(A + E)⊗e pseudo-Jahn–Teller model: lowest level of a sector

A level |s⟩ (σz = −1) and two degenerate levels |i⟩ (σz = +1) are mixed by two degenerate vibrations aᵢ. Their number of quanta, N = Σaᵢ†aᵢ, has no cut-off, and in units of one quantum
H = N + σz + 0.6Σᵢ(|s⟩⟨i| + |i⟩⟨s|)(aᵢ + aᵢ†).
Enclose the lowest energy E among the states that H connects to |s⟩ with no quanta.

Bounds are rounded outwards (lower ones down, upper ones up). Gaps, misses and percentage errors come from the printed numbers.

Rotations and reflections leave one state for each N: (Σaᵢ†²)ʲ on the starting state for N = 2j, and Σaᵢ†|i⟩⟨s| on that for N = 2j+1. Raising an |s⟩ state gives Σaᵢaᵢ† = N + 2 as the squared norm, and lowering it gives N. In this chain d(n) = ⟨n|H|n⟩ and β(n) = ⟨n−1|H|n⟩², counting sites from 0.
d(2j) = 2j − 1, β(2j) = 0.36(2j).
d(2j+1) = (2j+1) + 1 = 2j + 2, β(2j+1) = 0.36(2j+2).
Thus d = −1, 2, 1, 4, 3, 6, 5, 8, … and β = 0, 0.72, 0.72, 1.44, 1.44, 2.16, 2.16, 2.88, ….

For any weight q > 0, a link can lower the energy by at most qψ(n)² + (β/q)ψ(n−1)², by a completed square. So H ≥ diag R, with R(n) = d(n) − q(n) − β(n+1)/q(n+1) and q(0) = 0. The weights q(2j) = 2j and q(2j+1) = 2j+2 give
R(2j) = 2j − 1 − 2j − 0.36 = −1.36,
R(2j+1) = 2j + 2 − (2j+2) − 0.36 = −0.36.
So R = −1.36, −0.36, −1.36, −0.36, −1.36, … and E ≥ R(0) = −1.36.

Now keep sites 0 to 4 exact. For the tail, q(2j) = 0.9(2j) and q(2j+1) = 0.9(2j+2) give
R(2j) = 2j − 1 − 0.9(2j) − 0.4 = 0.2j − 1.4,
R(2j+1) = 2j + 2 − 0.9(2j+2) − 0.4 = 0.2j − 0.2.
Beyond site 4, R(n) ≥ R(6) = −0.8 ≥ x = −1.25, so there the pivots of H − x, eliminated inwards by p(n) = d(n) − x − β(n+1)/p(n+1), are at least q(n). From q(5) = 5.4, rounding down:
p(4): 4.25 − 2.16/5.4 → 3.85
p(3): 5.25 − 1.44/3.85 → 4.8759
p(2): 2.25 − 1.44/4.8759 → 1.9546
p(1): 3.25 − 0.72/1.9546 → 2.8816
p(0): 0.25 − 0.72/2.8816 → 0.0001
All are positive, so E ≥ −1.25. The state ψ = (100, −29, 13, −3, 1) has Σψ² = 11020 and Σdψ² = −10000 + 1682 + 169 + 36 + 3 = −8110, and the links subtract 2(2900√0.72 + 377√0.72 + 39√1.44 + 3√1.44) ≥ 5662, so ⟨H⟩ ≤ (−8110 − 5662)/11020 ≤ −1.2497.

The coupling lowers the level by S = d(0) − E ≈ 0.250. Each row is a separate certificate, whose pivots keep more digits than the worked ones.
last site kept | lower (pivots) | upper (chain cut there) | gap/S | time
1 | −1.253 | −1.223 | 0.12 | 5 ms
2 | −1.2516 | −1.2461 | 0.022 | 4 ms
3 | −1.24990 | −1.24956 | 0.0014 | 2 ms
4 | −1.249871 | −1.249838 | 1.3e-4 | 4 ms
5 | −1.2498630 | −1.2498615 | 6.0e-6 | 4 ms
6 | −1.249862862 | −1.249862772 | 3.6e-7 | 3 ms

The bound −1.36 misses by 44% of S, of which 72% is ⟨R⟩ − R(0) and 28% the dropped squares. Uncertified, ⟨N⟩ ≈ 0.111 and ⟨σz⟩ ≈ −0.841.

Second-order perturbation theory about site 0 gives −1 − 0.72/3 ≈ −1.2400, which is too high by 3.9% of S. Fourth order adds (0.72/3²)(0.72/3 − 0.72/2) ≈ −0.0096, and the sum, −1.2496, is too high by 0.11% of S.

With the couplings scaled by λ, new round weights, and the miss and S taken from each row's upper bound:
λ | bound from the least R | E | its miss/S
0.25 | −1.02250 | [−1.01504, −1.01503] | 50%
0.5 | −1.0900 | [−1.0607, −1.0606] | 49%
1.5 | −1.810 | [−1.591, −1.590] | 37%
2 | −2.440 | [−2.118, −2.117] | 29%
3 | −4.240 | [−3.809, −3.808] | 15%